Searching for the best lower bound from a fixed number of operators: 6 electrons in 5 orbitals of ClF²⁺ at 1.51 Å

ClF²⁺, with its nuclei 1.51 Å apart along z. We keep 6 electrons in 5 delocalized ROHF/cc-pVDZ orbitals of the triplet, named by their main parts, and freeze the other 18. Filled in the mean field: 1 = s(Cl) + σ(Cl–F), 2 = s(Cl) − σ(Cl–F). Half filled: 3 = px(Cl), 4 = py(Cl). Empty: 5 = σ*(Cl–F).

Let a_p and b_p remove an up and a down electron from orbital p, and E_pq = a_p†a_q + b_p†b_q. Then H = Σ h_pq E_pq + ½ Σ (pq|rs) (E_pq E_rs − δ_qr E_ps) is defined by these rounded integrals, with h_pq = h_qp and (pq|rs) = (qp|rs) = (rs|pq). Any others are set to zero. That can drop small repulsion integrals, apart from their mean field, which we add to h. With that and the rounding, this H is only a model of the active space. Energies are in millihartree.
h11 = −4618, h22 = −4079, h33 = −3760, h44 = −3760, h55 = −3366, h12 = 33, h15 = −206, h25 = 21
(11|11) = 643, (11|22) = 543, (11|33) = 524, (11|44) = 524, (11|55) = 568, (22|22) = 569, (22|33) = 507, (22|44) = 507, (22|55) = 519, (33|33) = 563, (33|44) = 504, (33|55) = 459, (44|44) = 563, (44|55) = 459, (55|55) = 574
(12|12) = 145, (13|13) = 72, (14|14) = 72, (15|15) = 109, (23|23) = 61, (24|24) = 61, (25|25) = 134, (34|34) = 29, (35|35) = 25, (45|45) = 25
(11|12) = −75, (11|15) = 46, (11|25) = 44, (22|12) = 2, (22|15) = −20, (22|25) = −4, (33|12) = 46, (33|15) = 52, (33|25) = −30, (44|12) = 46, (44|15) = 52, (44|25) = −30, (55|12) = −95, (55|15) = −31, (55|25) = 87
(12|15) = 41, (12|25) = −118, (13|23) = 52, (13|35) = 21, (14|24) = 52, (14|45) = 21, (15|25) = −63, (23|35) = 4, (24|45) = 4

E₀ is the lowest energy of this finite-basis H for 6 electrons with total spin 1. ⟨H⟩ is linear in the moments γ_pq = ⟨E_pq⟩ and Γ(pq|rs) = ⟨E_pq E_rs⟩ − δ_qr γ_ps, the spin-free one- and two-electron reduced density matrices (RDMs). As H is real, we can take the state to be real, with γ_pq = γ_qp and Γ(pq|rs) = Γ(rs|pq) = Γ(qp|sr). Minimizing ⟨H⟩ over all values of the moments that meet a chosen set of necessary conditions is a semidefinite program, and gives a lower bound (the variational 2-RDM method, or bootstrap).

Our operators are the excitations E_pq, the triplet excitations M_pq = √6 b_p†a_q, the singlet pairs S_pq = b_q a_p + b_p a_q, the triplet pairs T_pq = √6 a_q a_p, the hole pairs S† and T†, and c_p = √2 a_p and c†. The square roots only clear fractions. Averaging a state over all directions of its spin leaves γ and Γ unchanged, so we always do so, for trial states too. Then γ and Γ determine the averages of our operators' products. Normal ordering gives
⟨M_pq†M_rs⟩ = 3δ_pr γ_qs − Γ(qp|rs) − 2Γ(qs|rp)
⟨T_pq†T_rs⟩ = Γ(pr|qs) − Γ(ps|qr)
For holes, add 2δ_pq w_rs + 2δ_rs w_pq − δ_ps w_rq − δ_rq w_ps to each Γ(pq|rs), where w = δ − γ.

The N-representability conditions that we impose are:
- Sum rules, two for the number of electrons and one for the total spin: Σ γ_pp = 6, Σ_r Γ(pq|rr) = 5γ_pq and Σ Γ(pq|qp) = −10.
- Box bounds: 0 ≤ γ_pp ≤ 2, 0 ≤ Γ(pp|qq) ≤ 4, and any other γ is within ±1 and Γ within ±2.
- ⟨A†A⟩ ≥ 0 for each single operator A above.
- The square O†O has ⟨O†O⟩ ≥ 0 for every real combination O of the operators in a chosen basis, so that their moment matrix ⟨A†B⟩ is positive semidefinite. It has a block for each type of operator, and the constant 1 counts as type E. Complete blocks give the P (S, T), Q (S†, T†) and G (E, M) conditions.

This H is small enough to diagonalize, so we do that first. To make a trial state, we take the main kets of the exact lowest state, and optimize and round their amplitudes. This trial state, which we don't normalize, gives an upper bound. In its kets, pq creates the singlet pair a_p†b_q† + a_q†b_p†, pp creates a_p†b_p†, and a lone p creates a_p†.
ψ = 100|11 22 3 4⟩ − 9|11 55 3 4⟩ − 5|22 55 3 4⟩ − 4|12 55 3 4⟩ + 2|13 22 4 5⟩ − 2|22 45 1 3⟩
Its energy is U ≈ −17510.884, and its correlation energy, counted from its first ket, is 24. The orbitals hold 1.99, 1.98, 1.00, 1.00 and 0.03 electrons. By the gap we mean U minus the lower bound, and by a gain or loss a rise or fall of the lower bound. We also solve with complete blocks beforehand, and use that bound and E₀ to judge our progress and decide when to stop.

We start with these operators in the basis:
Complete blocks: E, S, S†
The bound is then −17518.55.

We may add 8 operators, and want the smallest gap. We first choose them greedily. At each step we look for single operators or small groups that would rule out the current minimizer, and shortlist them, mainly by cheap estimates that use ψ. We try each candidate by solving again, and keep the one that raises the bound most per operator. Those that we show or work through are picked afterwards: the winner, and a sample that favours large gains and violations. Choices are made before rounding, and ties or very near ties are broken arbitrarily. Gains, losses and computed bounds follow from the rounded gaps, so a very small gain or loss shows as zero. Moments, matrix entries, weights and other diagnostics are each rounded from unrounded values, so they can disagree in the last digits, or show as zero when small. Numbers are computed in floating point unless they are called proved. Proved bounds are rounded outwards, and the windows between them come from the printed numbers, as do percentages. By the minimizer we mean the optimal moments, taken near their analytic centre if they aren't unique.

The dual solution is a certificate: it writes ⟨H⟩ as the bound plus nonnegative terms, such as weighted squares. A term's slack is its value in ψ, so the slacks add up to the gap and show where the bound, or ψ, falls short. In a tight certificate, an operator's square can therefore have a large weight only if the operator nearly annihilates ψ. A certificate's split into squares isn't unique, so squares that we quote in different places can come from different splits. If a square averages to −v at the minimizer, forcing it up to zero should raise the bound by about kv²/2, where k is its stiffness. A new operator often gains more than that, since it allows other squares too. One extra solve gives the stiffness of every square: 1/k = gᵀ(∇²Φ)⁻¹g, where g is the gradient of that average with respect to the independent moments, and Φ = −μ Σ log det is the interior-point solver's barrier, summed over the blocks and scalar inequalities, at the central path's point with μ = gap/200.

Step 1. The gap is 7.67. We try 22 candidates, and show 10.
(a) The minimizer has Γ(13|31) = −0.982 (−0.994 in ψ; coefficient 72 in ⟨H⟩, counting every term with this moment) and γ12 = 0.0139 (0.0110 in ψ; coefficient 66 in ⟨H⟩). For A = T13† and B = T23†,
⟨A†A⟩ = 6 − 3γ11 − 3γ33 + Γ(11|33) − Γ(13|31) = 0
⟨A†B⟩ = −3γ12 + Γ(12|33) − Γ(13|32) = −0.026, ⟨B†B⟩ = 6 − 3γ22 − 3γ33 + Γ(22|33) − Γ(23|32) = 0.05
So O = A + 0.4B has ⟨O†O⟩ = −0.013, against 0.0050 in ψ.
Adding T13† and T23† would give the enlarged matrix the lowest eigenvalue −0.010, whose eigenvector's square has stiffness 2700, which suggests a gain of 0.14. They gain 0.31.
(b) The minimizer has γ22 = 1.972 (1.981 in ψ) and Γ(12|21) = −1.959 (−1.968 in ψ; coefficient 145 in ⟨H⟩). For A = M12 and B = M21,
⟨A†A⟩ = 3γ22 − 2Γ(11|22) − Γ(12|21) = 0.0155
⟨A†B⟩ = −3Γ(12|12) = −0.0356, ⟨B†B⟩ = 3γ11 − 2Γ(11|22) − Γ(12|21) = 0.072
So O = A + 0.5B has ⟨O†O⟩ = −0.0021, against 0.0049 in ψ.
Adding M12 and M21 would give eigenvalue −0.0017 and stiffness 6600, so we expect 0.01. They gain 0.04.
(c) The minimizer has Γ(11|55) = 0.058 (0.040 in ψ) and Γ(13|35) = −0.13 (−0.04 in ψ; coefficient 42 in ⟨H⟩). For A = M15, B = M33, C = M51 and D = M52,
⟨A†A⟩ = 3γ55 − 2Γ(11|55) − Γ(15|51) = 0.024
⟨A†B⟩ = −2Γ(13|35) − Γ(15|33) = 0.255, ⟨B†B⟩ = 3γ33 − 3Γ(33|33) = 3.00
⟨A†C⟩ = −3Γ(15|15) = 0.32, ⟨B†C⟩ = −2Γ(13|35) − Γ(15|33) = 0.26, ⟨C†C⟩ = 3γ11 − 2Γ(11|55) − Γ(15|51) = 5.88
⟨A†D⟩ = −3Γ(15|25) = −0.26, ⟨B†D⟩ = −2Γ(23|35) − Γ(25|33) = −0.03, ⟨C†D⟩ = 3γ12 − 2Γ(12|55) − Γ(15|52) = 0.00, ⟨D†D⟩ = 3γ22 − 2Γ(22|55) − Γ(25|52) = 5.89
So O = A − 0.1B − 0.05C + 0.04D has ⟨O†O⟩ = −0.023, against 0.017 in ψ.
Adding M15, M33, M51 and M52 would give eigenvalue −0.024 and stiffness 3200, so we expect 0.92. They gain 1.88.
Gains from other candidates: M11 and M12 → 0.09; M11 and M22 → 0.09; M14 and M54 → 0.02; M15, M33 and M51 → 0.48; M15, M44 and M51 → 0.48; T14† and T24† → 0.31; T14†, T24† and T45† → 0.52.
We keep M15, M33, M51 and M52. To see why M15 and M52 go together, note that M15|12 55 3 4⟩ = M52|11 22 3 4⟩. These kets have amplitudes −4 and 100 in ψ, so they cancel in M15 + 0.04 M52. Its square averages to 0.018 in ψ, against 0.027 for M15 alone. The new certificate has M52 in the square of M15 − 0.05 M51 − 0.04 M33 + 0.04 M52, with weight 146, and its cross terms with M52 supply −37 of the coefficient −126 of Γ(15|25) in ⟨H⟩.

Step 2. The gap is 5.79. We try 15 candidates, and show 8.
Slack in each block or other part of the certificate, leaving out any that rounds to zero: single operators 1.1, E 2.6, M 0.3, S 0.9, S† 0.9.
Terms with most slack, taking at most one from each block: the square of E14 − 0.4 E45 − 0.28 E24 + 0.16 E54 + … with weight 52 has 1.3; the square of S24† + 0.91 S14† + 0.1 S45† with weight 68 has 0.5.
(a) The minimizer has Γ(14|45) = −0.15 (−0.04 in ψ; coefficient 42 in ⟨H⟩) and Γ(11|55) = 0.048 (0.040 in ψ). For A = M15, B = M44, C = M51 and D = M52,
⟨A†A⟩ = 3γ55 − 2Γ(11|55) − Γ(15|51) = 0.032
⟨A†B⟩ = −2Γ(14|45) − Γ(15|44) = 0.292, ⟨B†B⟩ = 3γ44 − 3Γ(44|44) = 2.99
⟨A†C⟩ = −3Γ(15|15) = 0.31, ⟨B†C⟩ = −2Γ(14|45) − Γ(15|44) = 0.29, ⟨C†C⟩ = 3γ11 − 2Γ(11|55) − Γ(15|51) = 5.90
⟨A†D⟩ = −3Γ(15|25) = −0.25, ⟨B†D⟩ = −2Γ(24|45) − Γ(25|44) = −0.06, ⟨C†D⟩ = 3γ12 − 2Γ(12|55) − Γ(15|52) = 0.00, ⟨D†D⟩ = 3γ22 − 2Γ(22|55) − Γ(25|52) = 5.89
So O = A − 0.1B − 0.05C + 0.04D has ⟨O†O⟩ = −0.020, against 0.017 in ψ.
Adding M44 would give eigenvalue −0.020 and stiffness 6200, so we expect 1.2. It gains 1.89.
(b) The minimizer has Γ(14|41) = −0.979 (−0.994 in ψ; coefficient 72 in ⟨H⟩) and Γ(14|45) = −0.15 (−0.04 in ψ; coefficient 42 in ⟨H⟩). For A = T14†, B = T24† and C = T45†,
⟨A†A⟩ = 6 − 3γ11 − 3γ44 + Γ(11|44) − Γ(14|41) = 0
⟨A†B⟩ = −3γ12 + Γ(12|44) − Γ(14|42) = −0.024, ⟨B†B⟩ = 6 − 3γ22 − 3γ44 + Γ(22|44) − Γ(24|42) = 0.04
⟨A†C⟩ = 3γ15 + Γ(14|45) − Γ(15|44) = −0.15, ⟨B†C⟩ = 3γ25 + Γ(24|45) − Γ(25|44) = 0.02, ⟨C†C⟩ = 6 − 3γ44 − 3γ55 + Γ(44|55) − Γ(45|54) = 2.94
So O = A + 0.4B + 0.05C has ⟨O†O⟩ = −0.020, against 0.0084 in ψ.
Adding T14†, T24† and T45† would give eigenvalue −0.017 and stiffness 2700, so we expect 0.39. They gain 0.60.
Gains from other candidates: M22 → 0.33; M25 → 0.30; M55 → 0.07; T12† and T15† → 0.13; T13† and T23† → 0.00; T14† and T45† → 0.21.
We keep M44, which flips the spin in py(Cl).

Step 3. The gap is 3.90. We try 11 candidates, and show 8.
(a) The minimizer has Γ(15|22) = 0.017 (0.000 in ψ; coefficient −40 in ⟨H⟩). For A = M22, B = M15 and C = M33,
⟨A†A⟩ = 3γ22 − 3Γ(22|22) = 0
⟨A†B⟩ = −2Γ(12|25) − Γ(15|22) = −0.016, ⟨B†B⟩ = 3γ55 − 2Γ(11|55) − Γ(15|51) = 0.034
⟨A†C⟩ = −Γ(22|33) − 2Γ(23|32) = 0.02, ⟨B†C⟩ = −2Γ(13|35) − Γ(15|33) = 0.16, ⟨C†C⟩ = 3γ33 − 3Γ(33|33) = 2.98
So O = A + 0.5B − 0.03C has ⟨O†O⟩ = −0.011, against 0.017 in ψ.
Adding M22 would give eigenvalue −0.016 and stiffness 4000, so we expect 0.51. It gains 0.63.
(b) The minimizer has Γ(25|25) = −0.211 (−0.177 in ψ; coefficient 134 in ⟨H⟩) and Γ(22|55) = 0.027 (0.019 in ψ). For A = M25 and B = M52,
⟨A†A⟩ = 3γ55 − 2Γ(22|55) − Γ(25|52) = 0.051
⟨A†B⟩ = −3Γ(25|25) = 0.63, ⟨B†B⟩ = 3γ22 − 2Γ(22|55) − Γ(25|52) = 5.88
So O = A − 0.1B has ⟨O†O⟩ = −0.016, against 0.010 in ψ.
Adding M25 would give eigenvalue −0.027 and stiffness 2000, so we expect 0.73. It gains 0.53.
(c) The minimizer has γ55 = 0.034 (0.029 in ψ) and Γ(12|21) = −1.959 (−1.968 in ψ; coefficient 145 in ⟨H⟩). For A = T12† and B = T15†,
⟨A†A⟩ = 6 − 3γ11 − 3γ22 + Γ(11|22) − Γ(12|21) = 0
⟨A†B⟩ = −3γ25 + Γ(11|25) − Γ(12|51) = −0.0041, ⟨B†B⟩ = 6 − 3γ11 − 3γ55 + Γ(11|55) − Γ(15|51) = 0
So O = A + B has ⟨O†O⟩ = −0.0082, against 0.0032 in ψ.
Adding T12† and T15† would give eigenvalue −0.0041 and stiffness 9500, so we expect 0.08. They gain 0.09.
Gains from other candidates: M11, M22 and M55 → 1.20; M21 → 0.03; M55 → 0.06; T13† and T23† → 0.01; T15† and T25† → 0.05.
We keep M22, which flips the spin in s(Cl) − σ(Cl–F).

With 6 operators added, the bound is −17514.15 and the gap is 3.27. We stop here, because the gap is already small enough. From now on we allow only 6 operators, instead of 8.

Later choices can make earlier ones redundant, so we next try swaps. We take out each of the added operators in turn, try up to 20 likely others in its place, and list the best of them. For up to seven rounds we make the best swap, unless it gains very little. After the first round, a table may show only the best swap and a random sample of the others.

Swap 1. The gap is 3.27.
Slack by part: single operators 0.72, E 1.10, M 0.70, S 0.23, S† 0.52.
Terms with most slack: the square of M15 + 0.28 M22 − 0.05 M51 − 0.04 M33 + … with weight 183 has 0.7; the square of E35 + 0.36 E13 − 0.36 E23 + 0.08 E31 + … with weight 23 has 0.42; the square of M55 with weight 78 has 0.37.
The off-diagonal moments that lower the minimizer's energy most, relative to ψ, are Γ(25|25) = −0.202 (−0.177 in ψ; coefficient 134 in ⟨H⟩), γ15 = 0.007 (0.000 in ψ; coefficient −412 in ⟨H⟩), Γ(13|35) = −0.08 (−0.04 in ψ; coefficient 42 in ⟨H⟩) and Γ(14|45) = −0.08 (−0.04 in ψ; coefficient 42 in ⟨H⟩).
take out | gap without it | put in | gap then
M15 | 7.67 | M11 | 7.57
M22 | 3.90 | M25 | 3.37
M33 | 5.46 | M21 | 4.98
M44 | 5.46 | M21 | 4.98
M51 | 6.32 | M21 | 5.87
M52 | 5.48 | M25 | 4.78
These swaps would gain very little, if anything, so we stop.

A greedy search favours the blocks that it has already opened. So for each block that lacks more than 5 operators at the start, we also try filling it first, and using the others only once it stops gaining. In both stages we undo any last steps that gain little per operator. These are the operators picked, with the gap after each:
Block M first: we end with the same operators as the greedy search.
Block T first: we find no operator or small group in it that is worth adding.
Block T† first: T13†, T23† and T35† → 7.15; T12†, T15† and T25† → 6.52.
We also try a beam search, with a tighter shortlist. It extends each basis by only its most promising candidates, and keeps the best four such bases of each size, counting those with equal gaps as one. It ends with the same operators as the greedy search.

We can also work downwards, by completing blocks and then repeatedly dropping the new operators that the certificate needs least, until few enough are left:
blocks completed | new operators | gap with them all | left after pruning | gap
M | 25 | 2.010 | M15, M22, M33, M44, M51, M52 | 3.27
all | 55 | 1.918 | M15, M22, M33, M44, M51, M52 | 3.27
We also try completing block T or block T†, but even that doesn't beat the greedy choice, so we don't prune them.

The greedy choice is still the best that we kept, with a gap of 3.27.

Completing every block, which gives all of P, Q and G, would leave a gap of 1.918. Adding the T1 and T2 conditions as well, ⟨O†O + OO†⟩ ≥ 0 for every cubic O, would leave 0.137.

The sum-of-squares certificate for the conditions that we chose, rounded to rational numbers and verified in exact arithmetic, proves E₀ ≥ −17514.16. These are some of its main squares:
weight | operator | slack
209 | E25 − 0.34 E12 + 0.22 E55 − 0.39 + … | 0.16
183 | M15 + 0.28 M22 − 0.05 M51 − 0.04 M33 + … | 0.70
147 | S55 + 0.22 S25 − 0.21 S15 + 0.1 S22 + … | 0.16
116 | S12† + 0.23 S33† + 0.23 S44† − 0.15 S11† + … | 0.002
70 | S13† + 0.79 S23† + 0.07 S35† | 0.16
60 | S22† + 0.61 S11† + 0.22 S33† + 0.22 S44† + … | 0.03
Since E25 puts an electron into the nearly full s(Cl) − σ(Cl–F), it nearly annihilates ψ, and its square averages to only 0.019 there.
Note that M15|22 55 3 4⟩ = −M51|11 22 3 4⟩. These kets have amplitudes −5 and 100 in ψ, so they cancel in M15 − 0.05 M51. Its square averages to 0.013 in ψ, against 0.027 for M15 alone.
Note that S55|11 55 3 4⟩ = S22|11 22 3 4⟩. These kets have amplitudes −9 and 100 in ψ, so they cancel in S55 + 0.09 S22. Its square averages to 0.023 in ψ, against 0.054 for S55 alone.

With the trial state, we have proved −17514.16 ≤ E₀ ≤ −17510.88, a window of 3.28, or 14% of ψ's correlation energy. Our earlier diagonalization gave E₀ ≈ −17510.96, so the lower bound is off by 3.20 and the upper by 0.08.